Free energy of the Ising antiferromagnet in a field on a three-dimensional net with coordination 4 and 6

The infinite net has sites A, B and C in each cell (x,y,z). The bonds are A–B, A–B(0,0,−1), A–C(0,−1,0), A–C(0,−1,−1), B–C, B–C(0,0,−1), C–C(1,0,0) and their translates, where a bare letter means cell 0. Each site has a spin + or −, and δᵢⱼ is 1 for equal spins and 0 otherwise, while uᵢ is 1 for + and 0 for −. The Boltzmann weight has a factor (1/2)^δᵢⱼ for each bond and 5^uᵢ for each site. Up to a shift of the energy's zero, that is H = −ΣJσᵢσⱼ − hΣσᵢ with βJ = −0.347 and βh = 0.805. Z sums these weights on a box of N sites with free boundaries. Bound p = lim (ln Z)/N, which is −βf per site.

Bounds are rounded outwards (lower ones down, upper ones up), and the gaps between them come from the printed numbers.

Label sublattices by x + y mod 2, and give the states +, − independent probabilities (26/27, 1/27) on A₀ and B₁; (3/11, 8/11) on A₁ and B₀; (47/48, 1/48) on C₀; (1/11, 10/11) on C₁. By Gibbs–Bogoliubov, p is at least any state's entropy plus its mean log weight, here 0.3158 + 0.4980 ln(1/2) + 0.5902 ln 5, so p ≥ 0.9205.

Order the sites by z, then y, then x, then letter, and write the weight as a product of one factor W per site, which depends on that site and on a few earlier ones, its shield. Summing over the last site turns its W into a number R(shield), and so on backwards, so each site multiplies Z by between min R and max R. Moving a positive factor from some sites in one W to their translates in another leaves p unchanged, and can make R more even. Each site is numbered 0, and its shield 1, 2, … is the first k of its list, but always includes those before the semicolon, with which it interacts.
A: C(0,−1,0), B(0,0,−1), C(0,−1,−1); C(0,0,−1), C(−1,0,0), B(0,1,−1), C(1,0,−1), C(0,1,−1), B(1,1,−1), C(1,−1,0), C(1,1,−1)
B: A, C(0,0,−1); C(−1,0,0), C(0,−1,0), B(0,1,−1), C(1,0,−1), C(0,1,−1), B(1,1,−1), C(1,−1,0), C(1,1,−1), C(−1,−1,0)
C: B, C(−1,0,0); B(0,1,−1), C(0,0,−1), C(1,0,−1), C(0,1,−1), C(0,−1,0), B(1,1,−1), C(1,−1,0), C(1,1,−1), C(2,0,−1)

With nothing moved, only the sites that interact with site 0 matter.
A: W = (1/2)^(δ₀₁ + δ₀₂ + δ₀₃) · 5^u₀, so R(+++) = 5/8 + 1 = 13/8, R(++−) = R(+−+) = R(−++) = 5/4 + 1/2 = 7/4, R(+−−) = R(−+−) = R(−−+) = 5/2 + 1/4 = 11/4, R(−−−) = 5 + 1/8 = 41/8.
B: W = (1/2)^(δ₀₁ + δ₀₂) · 5^u₀, so R(++) = 5/4 + 1 = 9/4, R(+−) = R(−+) = 5/2 + 1/2 = 3, R(−−) = 5 + 1/4 = 21/4.
C: W = (1/2)^(δ₀₁ + δ₀₂) · 5^u₀, so R(++) = 5/4 + 1 = 9/4, R(+−) = R(−+) = 5/2 + 1/2 = 3, R(−−) = 5 + 1/4 = 21/4.
Hence 13/8 × 9/4 × 9/4 ≤ e^(3p) ≤ 41/8 × 21/4 × 21/4, and 0.702 ≤ p ≤ 1.651.

At k = 2, move factors from 2 of A to 0 of B; 1 of A to 0 of C; 3 of A to 0 of C; 1 of B to 0 of A; 2 of B to 0 of C; 1 of C to 0 of B and 2 of C to 0 of C.
A: W = (1/2)^(δ₀₁ + δ₀₂ + δ₀₃) · 5^u₀ · (11/8)^(−u₀ + u₁ + u₂ + u₃), so R(+++) = 605/512 + 1331/512 = 121/32, R(++−) = R(+−+) = R(−++) = 55/32 + 121/128 = 341/128, R(+−−) = R(−+−) = R(−−+) = 5/2 + 11/32 = 91/32, R(−−−) = 40/11 + 1/8 = 331/88.
B: W = (1/2)^(δ₀₁ + δ₀₂) · 5^u₀ · (8/11)^(u₀ − u₁ − u₂) · (6/7)^u₀, so R(++) = 165/112 + 121/64 = 1507/448, R(+−) = R(−+) = 15/7 + 11/16 = 317/112, R(−−) = 240/77 + 1/4 = 1037/308.
C: W = (1/2)^(δ₀₁ + δ₀₂) · 5^u₀ · (8/11)^(3u₀) · (7/6)^(−u₀ + u₁ + u₂), so R(++) = 0.561 + 1.361 = 1.922, R(+−) = R(−+) = 0.962 + 0.583 = 1.545, R(−−) = 1.649 + 0.250 = 1.899.
Hence, rounding outwards, 341/128 × 317/112 × 1.545 ≤ e^(3p) ≤ 121/32 × 1037/308 × 1.923, and 0.818 ≤ p ≤ 1.066.

Next, arbitrary moved factors are optimized for each side separately, the lower one by a local search. The upper bound is then the Markov entropy decomposition, which replaces the entropy per site by that of a site given its shield. Gaps are relative to Δ = p − 0.6892, the gain over uniformly random states, which is 0.255 at the midpoint of the best bounds.
k | shield states | p ≥ | p ≤ | gap/Δ | time
2 | 16 | 0.855 | 1.058 | 80% | 0.07 s
3 | 24 | 0.871 | 1.013 | 56% | 0.08 s
4 | 48 | 0.896 | 0.987 | 36% | 0.1 s
5 | 96 | 0.906 | 0.976 | 27% | 0.1 s
7 | 384 | 0.922 | 0.970 | 19% | 0.2 s
9 | 1,536 | 0.926 | 0.961 | 14% | 2 s
11 | 6,144 | 0.930 | 0.958 | 11% | 23 s

The table's lower bounds first beat the product state's at k = 7. The Bethe approximation, 0.9404, is not excluded by the bounds. At k = 7, the upper bound is 1.651 with nothing moved, 1.058 with one-site factors, 0.977 with pairs and 0.970 with triples, as with all factors.

The local distribution that attains the k = 11 upper bound has, uncertified, ⟨δᵢⱼ⟩ = 0.293 and ⟨uᵢ⟩ = 0.606, against 0.213 and 0.590 in the product state. With the weight 5^(uᵢ) changed to w^(uᵢ), the bounds on p are these.
w | product state ≥ | k = 7 ≥ | k = 7 ≤
2 | 0.409 | 0.379 | 0.448
3 | 0.629 | 0.610 | 0.672
4 | 0.790 | 0.783 | 0.837
5 | 0.920 | 0.922 | 0.970
6 | 1.029 | 1.038 | 1.081
8 | 1.206 | 1.227 | 1.263
15 | 1.624 | 1.665 | 1.686